The low levels of an electron and 9 charges in a centred square antiprism

Centre 1 (charge 6) is at (0,0,0); centres 2–5 (charge −0.25) are at height z = 1.8, 2.4 from the z axis, at azimuths 0°, 90°, 180° and 270°; centres 6–9 (charge −0.25) are at height z = −1.8, 2.4 from the z axis, at azimuths 45°, 135°, 225° and 315°. They are held fixed. An electron in ℝ³, at distances r₁, …, r₉ from them, has H = −½Δ − 6/r₁ + 0.25/r₂ + … + 0.25/r₉ in atomic units. Which levels lie below −0.98, and in what order?

Bounds are rounded outwards (lower ones down, upper ones up). Gaps come from the printed bounds.

The point group D₄d makes the sites within {2–9} equivalent. Its 7 symmetry sectors are named here by a function that belongs to each, about the centroid, (s) being the invariant one and φ the azimuth; (x,y), (xy) and (xz) are 2-fold. The second level of (s) is called 2(s). One s orbital on each of the 9 sites spans 2×(s), (x,y), (z), (xy) and (xz), and the 27 p orbitals span 2×(s), 4×(x,y), 3×(z), 3×(xy), 3×(xz), (sin 4φ) and (z sin 4φ).

Charge 6 alone has shells at −18, −9/2 and −2, and the others add 0.667 at its site. First-order perturbation theory within each shell is uncertified, and its states, described in brackets, needn't resemble the true ones. Matched to each sector's levels by rank, it puts 1(s) (1s) near −17.33, 1(x,y) (2p) near −3.834, 2(s) (2s) near −3.833, 1(z) (2p) near −3.832, 3(s) (mostly 3d) near −1.352, 2(x,y) (3p) near −1.345, 4(s) (mostly 3s) near −1.343, 1(xy) (3d) near −1.342, 2(z) (3p) near −1.337 and 1(xz) (3d) near −1.326.

By Birman–Schwinger, the levels below −(1.4)²/2 are as many as the eigenvalues above 1.4 of Σ ZᵢPᵢₙ/n, where Zᵢ is site i's charge and Pᵢₙ projects on its shell n of Sturmians (hydrogen orbitals with exponent 1.4) in the inner product of −½Δ + 0.98. Past shell N, 0 ≤ 1/n ≤ 1/(N+1). The count is largest with 1/(N+1) for the charge 6 and 0 for the negative ones, and smallest the other way round. The larger count is finite once 6/(N+1) < 1.4, from N = 4 on. Interval arithmetic gives these numbers of levels in each sector, and of states in all:
N | (s) | (x,y) | (z) | (xy) | (xz) | others | states | time
2 | ≥2 | ≥1 | ≥1 | ≥0 | ≥0 | ≥0 | ≥5 | 20 ms
3 | ≥3 | ≥1 | ≥1 | ≥1 | ≥1 | ≥0 | ≥10 | 30 ms
4 | 4 | 2 | 2 | 1 | 1 | 0 | 14 | 70 ms
So exactly 14 states, not counting spin, lie below −0.98.

Moving the exponent from 1.4 until a count changes encloses each level E.
level | N=4 (0.4 s) | N=8 (1.1 s) | N=11 (6.6 s) | functions | last gap/(−E)
1(s) | [−18.1, −15.6] | [−18.0, −16.6] | [−17.82, −16.98] | 338 | 5%
2(s) | [−4.37, −3.30] | [−3.95, −3.59] | [−3.94, −3.68] | 338 | 7%
3(s) | [−1.81, −1.16] | [−1.49, −1.31] | [−1.398, −1.338] | 338 | 4%
4(s) | [−1.66, −1.07] | [−1.41, −1.22] | [−1.39, −1.26] | 338 | 10%
1(x,y) | [−4.46, −3.35] | [−4.13, −3.71] | [−3.97, −3.78] | 569 | 5%
2(x,y) | [−1.65, −1.08] | [−1.48, −1.25] | [−1.45, −1.29] | 569 | 12%
1(z) | [−4.46, −3.35] | [−4.12, −3.71] | [−3.97, −3.78] | 334 | 5%
2(z) | [−1.64, −1.07] | [−1.47, −1.24] | [−1.44, −1.28] | 334 | 13%
1(xy) | [−1.81, −1.15] | [−1.48, −1.31] | [−1.392, −1.331] | 567 | 5%
1(xz) | [−1.80, −1.13] | [−1.47, −1.29] | [−1.378, −1.314] | 568 | 5%
Of 37 pairs of levels in different sectors, these columns order 20, 20 and 20. N = 11 proves 1(s) < (1(x,y), 1(z), 2(s), not fully ordered) < (2(x,y), 2(z), 3(s), 1(xy), 4(s), 1(xz), not fully ordered).

The counts are also what Lehmann's method needs. If (H−λ)(H+0.98) is negative on the span of m independent trial functions of a sector, the top m of its counted levels lie above λ. With Ritz's upper bounds, even-tempered s, p, d and f Gaussians of that symmetry give
1(s) in [−17.33411, −17.33330], 2(s) in [−3.83408, −3.83330], 3(s) in [−1.3573, −1.3545] and 4(s) in [−1.3481, −1.3452] (150 functions, 55 s);
1(x,y) in [−3.83419, −3.83379] and 2(x,y) in [−1.3496, −1.3480] (171 functions, 230 s);
1(z) in [−3.83271, −3.83231] and 2(z) in [−1.3418, −1.3401] (126 functions, 33 s);
1(xy) in [−1.3458, −1.3432] (165 functions, 218 s);
1(xz) in [−1.3293, −1.3268] (165 functions, 238 s).
Taking the better of each pair of bounds, 1(s) < (1(x,y), 2(s), overlapping) < 1(z) < 3(s) < (2(x,y), 4(s), 1(xy), not fully ordered) < 2(z) < 1(xz).

Among the pairs of levels in different sectors that the first-order estimate orders, these bounds confirm 34 and reverse none.

With all lengths times 1.5, N = 11 gives 1(s) in [−18.00, −17.01], 1(x,y) in [−4.29, −3.95], 2(s) in [−4.14, −3.87], 1(z) in [−4.29, −3.95], 3(s) in [−1.66, −1.52], 2(x,y) in [−1.65, −1.47], 4(s) in [−1.61, −1.45], 1(xy) in [−1.66, −1.52], 2(z) in [−1.65, −1.47] and 1(xz) in [−1.66, −1.52]. These enclosures don't show that any pair changes order.